Second-order bounds on the double occupancy of C2 in isocyanuric acid

Isocyanuric acid, C₃H₃N₃O₃, is the planar ring NH–C(O)–NH–C(O)–NH–C(O), numbered 1 to 6 in that order, with O7 on C2, O8 on C4 and O9 on C6. The ring atoms lie on a circle in the yz plane, with z pointing from its centre to N1 and numbers increasing from +z towards +y, and outside bonds are radial. Its bonds, and their symmetric copies, are N1–C2 = 1.39, C2–O7 = 1.21 and N–H = 1.01 Å. Ĥ is the Coulomb Hamiltonian of 12 π electrons (54 more are frozen) in 9 orbitals: π₁² π₂² π₃² π₄² π₅² π₆² of Hartree–Fock (RHF) in cc-pVDZ, and the 3 virtual π combinations closest to the STO-3G space. Its rounded integrals define a finite-basis problem, not the continuum one. Energies are in Eh, with totals counted from E(RHF) = −503.417 Eh. The Fock levels are π₁ −0.710, π₂ −0.612, π₃ −0.612, π₄ −0.463, π₅ −0.463, π₆ −0.445, π₇ 0.215, π₈ 0.215 and π₉ 0.343. Percentages are uncertified weights of vectors in excitations i → a of the RHF determinant (only the largest are listed).

ψ is the lowest of 1292 ¹A₁ states (in C₂v), and A is the double occupancy of C2, n↑n↓ in its atomic π orbital, averaged over its C₂v images. Operators are projected on these states. Atomic orbitals are the valence STO-3G functions, projected on the active orbitals and Löwdin-orthogonalized. Enclose ⟨A⟩ in ψ with a width quadratic in the error of the trial states φ: configuration interaction truncated by excitation rank. A sharp floor under the second level may be used. Bounds are rounded outwards. Widths are taken from the printed bounds; other table entries, intermediate steps and diagnostics use unrounded values.

As exceptions, shares of the width and ratios quoted in the text come from the printed numbers. The bound s on the sine of φ's angle to ψ is rounded up.

On the ¹A₁ states, verified factorizations give A₋ = 0 ≤ A ≤ A₊ = 1. The second ¹A₁ level (53% π₆ → π₈), rounded down, is β = 0.343. A verified Cholesky factorization of Ĥ − β plus a rank-one term proves that only ψ lies below it (this step needs the whole matrix, and is not timed below). Let E and a be the means in φ, r = (Ĥ − E)φ, σ = ‖r‖ and f = (A − a)φ. By Temple and Eckart, the sine of φ's angle to ψ is at most s = σ/√(σ² + (β − E)²).

For x ⊥ φ, subtracting [Ĥ, |x⟩⟨φ| − |φ⟩⟨x|] from A leaves ⟨A⟩ unchanged since ψ is an eigenstate (the hypervirial theorem). In φ, the mean becomes a′ = a − 2⟨r, x⟩ and the spread ρ = ‖f − Kx‖, where K is Ĥ − E projected off φ. Splitting ψ along and across φ then puts ⟨A⟩ between a′ ∓ 2sρ + s²(A∓ − a′ ∓ 2σ‖x‖), and solving Kx ≈ f removes the term linear in s.

CISDTQ has E = −0.0618 and σ = 0.008656, so s = 0.008656/√(0.008656² + 0.4048²) ≈ 0.0214. It has a = 0.131460, ‖f‖ = 0.2389 and ⟨r, f⟩ = 2.16×10⁻⁵. On f, K has mean 0.89072 and root mean square 0.94277, so the best multiple is x = (0.89072/0.94277²) f = 1.00 f, with ρ = 0.2389×√(1 − (0.89072/0.94277)²) ≈ 0.0783. With x minimizing ρ among m vectors f, Kf, …:
m | ms | ρ | ‖x‖ | a′ | 2sρ | lower | upper
0 | – | 0.239 | 0 | 0.131460 | 0.0102 | 0.121 | 0.143
1 | 10 | 0.0783 | 0.239 | 0.131417 | 0.00335 | 0.1280 | 0.1352
2 | 27 | 0.0263 | 0.304 | 0.131498 | 0.00112 | 0.1303 | 0.1331
4 | 47 | 0.00500 | 0.318 | 0.131466 | 0.000214 | 0.13118 | 0.13208
8 | 74 | 0.000388 | 0.319 | 0.131466 | 1.66×10⁻⁵ | 0.13138 | 0.13189
16 | 100 | 1.87×10⁻⁶ | 0.319 | 0.131466 | 7.98×10⁻⁸ | 0.13140 | 0.13187

At m = 8 the bounds are 0.131466 − 1.66×10⁻⁵ − 0.000457×(0.131 + 0.0055) and 0.131466 + 1.66×10⁻⁵ + 0.000457×(0.869 + 0.0055). The two terms in ρ are then 6.5% of the width, against 93% at m = 0. The last x is 36% π₂ → π₇, 12% π₁ → π₉ and 8.5% π₁ → π₈, and its largest contributions to a′ − a are −3.2×10⁻⁶ (π₁² π₂² π₃² → π₇² π₈² π₉²), 2.9×10⁻⁶ (π₄² π₅² π₆² → π₇² π₈² π₉²) and −2.2×10⁻⁶ (π₁ π₂² π₃ π₅ π₆ → π₇² π₈² π₉²).

Diagonalization gives 0.13147, from which these errors are counted. Each row uses the first m within 15% of its best width (before clipping to A's range), and the last column divides its width by 0.0204, the distance from RHF's 0.1519 to the uncertified true 0.1315 (A₋ or A₊ marks a bound no better than that):
φ | dimension | σ | s | error of a | of the last a′ | width at m = 0 | m used | lower | upper | relative width
RHF | 1 | 0.256 | 0.598 | 0.020 | −0.0053 | 0.76 | 4 | A₋ | 0.52 | 25
CISD | 102 | 0.0693 | 0.170 | −5.4×10⁻⁵ | −0.00029 | 0.20 | 8 | 0.125 | 0.158 | 1.6
CISDT | 394 | 0.0657 | 0.161 | 0.0010 | −0.00022 | 0.19 | 8 | 0.126 | 0.155 | 1.4
CISDTQ | 879 | 0.00866 | 0.0214 | −8.8×10⁻⁶ | −3.4×10⁻⁶ | 0.022 | 8 | 0.13138 | 0.13189 | 0.025
CISDTQ5 | 1197 | 0.00719 | 0.0178 | 1.1×10⁻⁵ | −1.9×10⁻⁶ | 0.019 | 8 | 0.13141 | 0.13176 | 0.017

From CISD to CISDTQ5, s falls 9.6-fold, the plain width 11-fold and the corrected one 94-fold. The RHF value, 0.151891, is first excluded by CISDTQ, and CISDTQ5 proves that correlation in this space lowers ⟨A⟩ by 0.02013 to 0.02049.